Sums of squares for the gap of a qutrit chain with a matrix-product ground state

On an infinite chain with the states |0⟩, |1⟩, |2⟩, Ω has amplitudes ⋯A(s₁)A(s₂)⋯, where
A(0) = [[0,0,0], [0,1,0], [0,0,0]]
A(1) = [[0,0,0], [2,0,0], [0,2,0]]
A(2) = [[0,1,0], [0,0,−1], [0,0,0]]
In H = Σhᵢ, each h projects 3 adjacent sites on the kernel of their density matrix in Ω. Bound the bulk gap Δ.

All bounds are rounded outwards (lower ones down, upper ones up). The percentage width comes from the printed bounds, as does the percentage after “at least”, which is rounded down.

The entries of A(s₁)A(s₂)A(s₃) give the 3-site states that occur in Ω:
(1,1): 2|201⟩
(1,2): |200⟩ + 2|212⟩ − 2|221⟩
(1,3): −|202⟩
(2,1): 2|001⟩ + 4|121⟩ − 4|211⟩
(2,2): |000⟩ + 2|012⟩ − 2|021⟩ + 2|120⟩ − 2|210⟩
(2,3): −|002⟩ − 2|122⟩ + 2|212⟩
(3,1): 4|101⟩
(3,2): 2|100⟩ + 4|112⟩ − 4|121⟩
(3,3): −2|102⟩
They span 9 of 27 dimensions. Products of length 2 span all 3×3 matrices and 3 sites have exactly 9 zero-energy states. So on any longer stretch those differ only by their end indices, and Ω is the infinite chain's only one. The range of h, split into the parts P that it does not mix, is the orthogonal complement, spanned by these orthogonal vectors (squared norms in brackets):
P₁: φ₁ = |010⟩ (1); φ₂ = |011⟩ (1); φ₃ = |020⟩ (1); φ₄ = |022⟩ (1); φ₅ = |110⟩ (1); φ₆ = |111⟩ (1); φ₇ = |220⟩ (1); φ₈ = |222⟩ (1)
P₂: φ₉ = |012⟩ + |021⟩ (2); φ₁₀ = |120⟩ + |210⟩ (2); φ₁₁ = |012⟩ − |021⟩ − |120⟩ + |210⟩ (4); φ₁₂ = 8|000⟩ − |012⟩ + |021⟩ − |120⟩ + |210⟩ (68)
P₃: φ₁₃ = |112⟩ + |121⟩ + |211⟩ (3); φ₁₄ = 2|001⟩ + 2|100⟩ − |112⟩ + |211⟩ (10); φ₁₅ = 6|001⟩ − 6|100⟩ + |112⟩ − 2|121⟩ + |211⟩ (78)
P₄: φ₁₆ = |122⟩ + |212⟩ + |221⟩ (3); φ₁₇ = 2|002⟩ − |122⟩ + 2|200⟩ + |221⟩ (10); φ₁₈ = 6|002⟩ − |122⟩ − 6|200⟩ + 2|212⟩ − |221⟩ (78)

The transfer map E(X) = ΣA(s)XA(s)ᵀ is [[0,1,0], [4,1,1], [0,4,0]] on X₁₁,X₂₂,X₃₃, [[0,−1], [4,0]] on X₁₂,X₂₃ (likewise transposed) and 0 on X₁₃ (likewise transposed). From x³(x² + 4)²(x² − x − 8) = 0 its top eigenvalue is λ = (1 + √33)/2, with left eigenvector L = diag(1, 0.8431, 0.2500) and right R = diag(1, 3.372, 4). The next in modulus is −2.37, so the correlation length is 2.84.

Upper bound. Superpose, with phases zˣ = e^(ikx), the states in which site x has B in place of A, where B(0) = 0, B(1) = e₂₁ − e₃₂, B(2) = 0 in matrix units eᵢⱼ. A term of H feels only the copies with B under it, and each φ with N ≠ 0 contributes (from unrounded λ, L and R, here and below):
φ | N = ⟨φ|BAA + zABA + z²AAB⟩ | tr(N†LNR)/‖φ‖²
φ₉ | (z+z²)e₂₂ | 2.84307 + 2.84307 cos k
φ₁₀ | (1+z)e₂₂ | 2.84307 + 2.84307 cos k
φ₁₁ | (−1+2z−z²)e₂₂ | 4.26461 − 5.68614 cos k + 1.42154 cos 2k
φ₁₂ | (−1+z²)e₂₂ | 0.0836197 − 0.0836197 cos 2k
φ₁₃ | (2+2z)e₂₁ + (2z+2z²)e₃₂ | 4.49638 + 4.49638 cos k
φ₁₄ | 2ze₂₁ − 2ze₃₂ | 0.674456
φ₁₅ | (−4+2z)e₂₁ + (2z−4z²)e₃₂ | 0.432344 − 0.345875 cos k
φ₁₆ | (z+z²)e₁₂ + (−1−z)e₂₃ | 4.49638 + 4.49638 cos k
φ₁₇ | z²e₁₂ + e₂₃ | 0.674456
φ₁₈ | (2z−z²)e₁₂ + (1−2z)e₂₃ | 0.432344 − 0.345875 cos k
The sum 21.241 + 8.3010 cos k + 1.3379 cos 2k, over λ³tr(LR) = 185.73, is the energy per site: 0.07687 at k = π. Copies 0,1,2,3 sites apart overlap by 0.103, −0.0182, 0.0309, −0.0218, and the Fourier sum of all overlaps is the squared norm per site, 0.3482. So Δ ≤ 0.221. The single mode Σₓe^(ikx)(Oₓ − ⟨O⟩)Ω with O = |1⟩⟨0| and k = π/2 gives 0.354. Optimizing B on 1, 2, 3, 4 sites (18, 54, 162, 486 parameters, 1 s) gives Δ ≤ 0.221, 0.219, 0.219, 0.219 at k = π.

A short certificate, checked exactly, is M = 0.3{h₁,h₂} + 0.42{h₂,h₃} + 0.28{h₃,h₄} + 0.5{h₁,h₃} + 0.5{h₂,h₄} + {h₁,h₄} + ΣᵢΣ_P aᵢ(P) Pᵢ ≥ 0, where h = ΣP:
P | a₁, a₂, a₃, a₄ | 1 − Σa
P₁ | 0.21, 0.25, 0.23, 0.2 | 0.11
P₂ | 0.25, 0.2, 0.2, 0.24 | 0.11
P₃, P₄ | 0.2, 0.25, 0.25, 0.19 | 0.11
The anticommutators have total weight 1 at each distance up to 3, as in H², and farther terms commute and have products ≥ 0. So the translates of M add up to at most H² − 0.11H, and Δ ≥ 0.11.

Lower bounds. Let εₘ be the least nonzero level of m consecutive terms with open ends. Terms more than 2 apart commute, so their products are ≥ 0, and ‖h‖ ≤ 1. Squaring the block and adding its translates, as Knabe did, then gives Δ ≥ (mεₘ − 2²)/(m − 2), which no length below makes positive. More flexibly, a semidefinite program makes Σᵢⱼhᵢhⱼ/(m − |i − j|) − γΣhᵢ/m + Y⊗1 − 1⊗Y ≥ 0 on the block, where Y acts on the excited states of m − 1 terms, within each class of strings that they connect. Over all translates Y cancels and only distant products are missing, so H² ≥ γH and Δ ≥ γ.
m | largest matrix | εₘ ≥ | unknowns in Y | γ | seconds
3 | 29 | 0.4965 | 228 | 0.101 | 0.2
4 | 87 | 0.4708 | 1714 | 0.187 | 2
5 | 181 | 0.4028 | – | not run | 0.2

What mattered at m = 4. Each version of that inequality is limited by a worst block state (uncertified), whose products at distance 0, 1, … add up to about the best γ, in units of its energy. With Y = 0 it has 29, 21, 21, 29% of its energy on successive terms, whereas Y forces equal shares.
version | % of its energy in the leading parts of h | products by distance | γ
Y = 0 | P₂: 63.0, P₃: 17.6, P₄: 17.6, P₁: 1.8 | 1.0000, −0.1238, −0.8582, 0.0039 | 0.0218
no products beyond distance 2 | P₂: 47.8, P₃: 17.7, P₄: 17.7, P₁: 16.8 | 1.000, 0.003, −0.851 | 0.151
full | P₂: 66, P₃: 17, P₄: 17, the rest: <1 | 1.000, 0.087, −0.908, 0.009 | 0.187
The best trial state puts 1, 79, 10, 10% of its energy in P₁, P₂, P₃, P₄.

So 0.187 ≤ Δ ≤ 0.219, a width of 15% of the upper bound. The level ε₅ exceeds Δ by at least 83%. A ring of 9 sites has gap 0.346 (uncertified), but these bounds are for the infinite chain.